The saturation field of the spin-(½, 1) Heisenberg dimerized J₁–J₂ chain with biquadratic exchange

Each cell n ∈ ℤ has spins aₙ and bₙ of lengths ½ and 1 (ħ = 1), and

H = H₀ − h Sᶻ_total, with H₀ = Σₙ [aₙ·bₙ + 0.5 bₙ·aₙ₊₁ + 1.5 (aₙ·aₙ₊₁ + bₙ·bₙ₊₁) − 1.5 (bₙ·bₙ₊₁)²].

Bracket h_sat, the least h at which the polarized state is a ground state.

Bounds and percentage ranges are rounded outwards (lower ends down, upper ends up), but values after ≈ are rounded to the nearest. Excesses come from the printed numbers.

The polarized state has ⟨H₀⟩ = 1/2 + 0.5 × 1/2 + 1.5 × 1/4 + 1.5 × 1 − 1.5 × 1 = 1.125 per cell. A magnon (one spin lowered by a step) of momentum k costs an eigenvalue of h + T, where the Hermitian matrix T has

T_aa = −3 + 1.5 cos k, T_bb = −3.75 + 3 cos k, T_ab = √2 (0.5 + 0.25 e^(−ik)).

With u = cos k, det(h + T) = h² + 4.5uh − 6.75h + 4.5u² − 15.125u + 10.625. This is h(h − 2.25) at k = 0 and h² − 11.25h + 30.25 at k = π. Over all k, the largest root in h occurs at k = π. Below it a magnon lowers the energy, so h_sat ≥ h₁ = (45 + √89)/8 ≈ 6.80425.

N magnons that change H₀ by E prove h_sat ≥ −E/N. A site named twice is lowered twice. On Bloch sums of the magnon pairs b₁b₁, b₁b₂, b₁b₃ and b₁b₄ with momentum 0, H₀ changes by [[−13.5, 6, 0, 0], [6, −7.5, 3, 0], [0, 3, −7.5, 3], [0, 0, 3, −7.5]], with lowest level at most −17.4967, so h_sat ≥ 8.7483, above h₁. Each row below limits the span from the first magnon to the last, in sites ordered a₁, b₁, a₂, …, which cramps the larger N.

N | greatest span | states | momentum | mean span | h_sat ≥ | above h₁?
2 | 48 | 97 | 0 | 0.8 | 8.7676 | yes
3 | 24 | 600 | π | 10.3 | 8.0913 | yes
4 | 12 | 644 | 0 | 8.1 | 8.4826 | yes
5 | 8 | 404 | π | 6.4 | 7.0947 | yes
6 | 6 | 144 | 0 | 5.4 | 5.4601 | no

The two magnons favour b₁b₁ (66%), b₁b₂ (30%) and b₁b₃ (3.2%), with the rest spread over other configurations.

From above, H is the sum of the translates of

K = (1/2) (a₁·b₁ + a₂·b₂ + b₁·a₂) + (3/2) (a₁·a₂ + b₁·b₂) − (3/2) (b₁·b₂)² − h[(1/2) (aᶻ₁ + aᶻ₂ + bᶻ₁ + bᶻ₂)],

whose polarized state lies below all its states with 1, 2, 3 and 4 magnons beyond h ≈ 6.830, 9.7732, 7.512 and 4.887 respectively (no larger number needs more than the highest of these), so h_sat ≤ 9.774. Longer runs of sites, and added terms that cancel between translates, give these upper bounds:

best cluster tried of each length | equal shares | best terms added | excess over 8.7676 | time
a₁…b₂ | 9.774 | 9.760 | 11% | 0.07 s
b₁…b₃ | 10.777 | 9.106 | 3.9% | 0.1 s
a₁…b₃ | 10.627 | 9.105 | 3.8% | 0.2 s
b₁…b₄ | 10.614 | 8.886 | 1.4% | 1 s

So 8.7676 ≤ h_sat ≤ 8.886, which exceeds h₁ by 28.8 to 30.6%. The lower bound comes from the row with N = 2 and greatest span 48, and the upper from the row b₁…b₄, by separate certificates that are not printed.

With coupling g on (bₙ·bₙ₊₁)², and 2, 3 and 4 magnons kept within spans of only 32, 16 and 10 sites, which can understate or hide their binding:

g | h₁ | reached at | from 2 to 4 magnons | best upper bound on a₁…b₃
−0.375 | (45 + √89)/8 ≈ 6.8042 | k = π | not needed | 6.8043
−0.75 | (45 + √89)/8 ≈ 6.8042 | k = π | 7.1138 (N = 2) | 7.3437
−2.25 | (45 + √89)/8 ≈ 6.8042 | k = π | 10.5727 (N = 2) | 10.9187
−3 | (45 + √89)/8 ≈ 6.8042 | k = π | 12.4123 (N = 2) | 12.7563
−4.5 | (45 + √89)/8 ≈ 6.8042 | k = π | 16.1261 (N = 2) | 16.4627